A ground-state bootstrap for a spin-½ chain with XIX, XXZ and YY terms

Each site n ∈ ℤ has a spin ½, with Pauli matrices Xₙ, Yₙ, Zₙ, and

H = Σₙ [−XₙXₙ₊₂ + XₙXₙ₊₁Zₙ₊₂ + YₙYₙ₊₁].

Without a trial state, bound ⟨XₙXₙ₊₂⟩ and the energy per site, e, in every translation-invariant ground state.

Bounds are rounded outwards (lower ones down, upper ones up). Widths and percentages come from the printed bounds.

A ground state is stationary and no local operator A can lower its energy, so ⟨[H, A]⟩ = 0 and ⟨A†[H, A]⟩ ≥ 0. Here

[H, Xₙ] = 2i(−Yₙ₋₁Zₙ − ZₙYₙ₊₁ + Xₙ₋₂Xₙ₋₁Yₙ),
[H, Yₙ] = 2i(−Xₙ₋₂Zₙ − ZₙXₙ₊₂ − Xₙ₋₂Xₙ₋₁Xₙ + Xₙ₋₁ZₙZₙ₊₁ + ZₙXₙ₊₁Zₙ₊₂),
[H, Zₙ] = 2i(Yₙ₋₁Xₙ + XₙYₙ₊₁ + Xₙ₋₂Yₙ + YₙXₙ₊₂ − Xₙ₋₁YₙZₙ₊₁ − YₙXₙ₊₁Zₙ₊₂).

A semidefinite program over locally translation-invariant density matrices on four spins gives only ⟨XₙXₙ₊₂⟩ ≥ −1. Each line adds one equation, or the real part of one inequality, rescaled and with its strings translated to the origin. It was picked for its gain and brevity, from up to 12 violated ones tried at that step. Its value at the previous optimum and the program's new bound follow. Any last steps that gained almost nothing are left out.
- A = X₁ + 2iZ₁Y₂: ⟨10Y₁Y₂ − 16X₁X₃ + 4Y₁Y₃ + 5X₁X₂Z₃⟩ ≤ −4 (was 16.00), and now ⟨XₙXₙ₊₂⟩ ≥ −0.247.
- A = X₁Y₂: ⟨Z₁ − Z₁Z₂ + X₁X₃ + X₁X₂Z₃ + Y₁Z₂Y₃ + X₁Z₂X₄ − X₁X₂Y₃Y₄ − X₁Z₂X₃Z₄⟩ = 0 (was −0.98), and now ⟨XₙXₙ₊₂⟩ ≥ −0.216.

Starting afresh from ⟨XₙXₙ₊₂⟩ ≤ 1:
- A = 3X₁ + iZ₁Y₂: ⟨10Y₁Y₂ − 2X₁X₃ + 3Y₁Y₃ + 5X₁X₂Z₃⟩ ≤ −3 (was −2.00), and still ⟨XₙXₙ₊₂⟩ ≤ 1.
- A = 3X₁ − Z₁X₂: ⟨3Z₁ + 20Y₁Y₂ − 2X₁X₃ + 3Z₁Z₃ + 10X₁X₂Z₃ − 3Y₁Z₂Y₃ − 3Z₁X₂X₃ − 3X₁Z₃X₄ + 3X₁X₂X₃X₄⟩ ≤ 0 (was 2.65), and now ⟨XₙXₙ₊₂⟩ ≤ 0.996.
- A = Y₁X₂: ⟨Z₁ − Z₁Z₃ + Y₁Z₂Y₃ + Z₁X₂X₃ + X₁Z₃X₄ + X₁X₂X₃X₄⟩ = 0 (was 0.82), and now ⟨XₙXₙ₊₂⟩ ≤ 0.956.
- A = Z₂ − 2X₁X₂: ⟨Z₁ − 5Y₁Y₂ − Z₁Z₂ − 4X₁X₂Z₃ − Y₁Z₂Y₃ + X₁Z₂X₄ + X₁X₂Y₃Y₄ − X₁Z₂X₃Z₄⟩ ≥ 0 (was −0.77), and now ⟨XₙXₙ₊₂⟩ ≤ 0.946.

Starting afresh from e ≤ 1.591:
- A = 3Z₁ − iX₁Y₂: ⟨10Y₁Y₂ − 10X₁X₃ + 3Y₁Y₃ + 11X₁X₂Z₃ + 3X₁Z₂X₃ − 3Z₁Z₂Z₃⟩ ≤ −3 (was 20.15), and now e ≤ 0.051.
- A = X₁ + iZ₁Y₂: ⟨2Y₁Y₂ − 2X₁X₃ + Y₁Y₃ + X₁X₂Z₃⟩ ≤ −1 (was 0.65), and now e ≤ 0.001.
- A = 2X₁X₂ + Z₁Z₂: ⟨5Y₁Y₂ − 2X₁X₃ − 4Y₁Y₃ + 5X₁X₂Z₃ − 2X₁Z₂X₃⟩ ≤ 0 (was 4.00), and now e ≤ −0.231.

The state may be averaged over complex conjugation and over the Pauli strings that commute with H, which settles many equations. With the remaining ones that fit the window (for single strings A within it), and the inequalities of all A on k adjacent spins, the bounds are as follows. Widths are those of e, relative to the estimate |e| ≈ 1.43317 from the trial state below.

spins | k | equations | ⟨XₙXₙ₊₂⟩ | e | width / |e| | time
3 | 1 | 0 | −0.815 to 1 | −2.155 to 0.001 | 150% | 0.06 s
4 | 2 | 2 | −0.182 to 0.911 | −1.673 to −0.333 | 93% | 0.08 s
5 | 3 | 10 | −0.013 to 0.817 | −1.542 to −0.752 | 55% | 0.6 s
6 | 3 | 44 | 0.025 to 0.791 | −1.540 to −0.758 | 55% | 5 s

A matrix-product state of bond dimension 32 has ⟨XₙXₙ₊₂⟩ = 0.5958 and proves e ≤ −1.43317. On six spins:

conditions | ⟨XₙXₙ₊₂⟩
equations only | −0.810 to 0.852
equations, k = 1 | −0.396 to 0.852
equations, k = 2 | −0.097 to 0.846
equations, k = 3 | 0.025 to 0.791
e ≤ −1.43317 only | 0.121 to 0.794
equations, k = 3, e ≤ −1.43317 | 0.317 to 0.656

On six spins positivity alone gives e ≥ −1.540, and commutators add nothing to these digits. Without a trial state, the best bounds are 0.025 ≤ ⟨XₙXₙ₊₂⟩ ≤ 0.791 and −1.540 ≤ e ≤ −0.758. They come from the first table's row for six spins. The programs' certificates are not printed.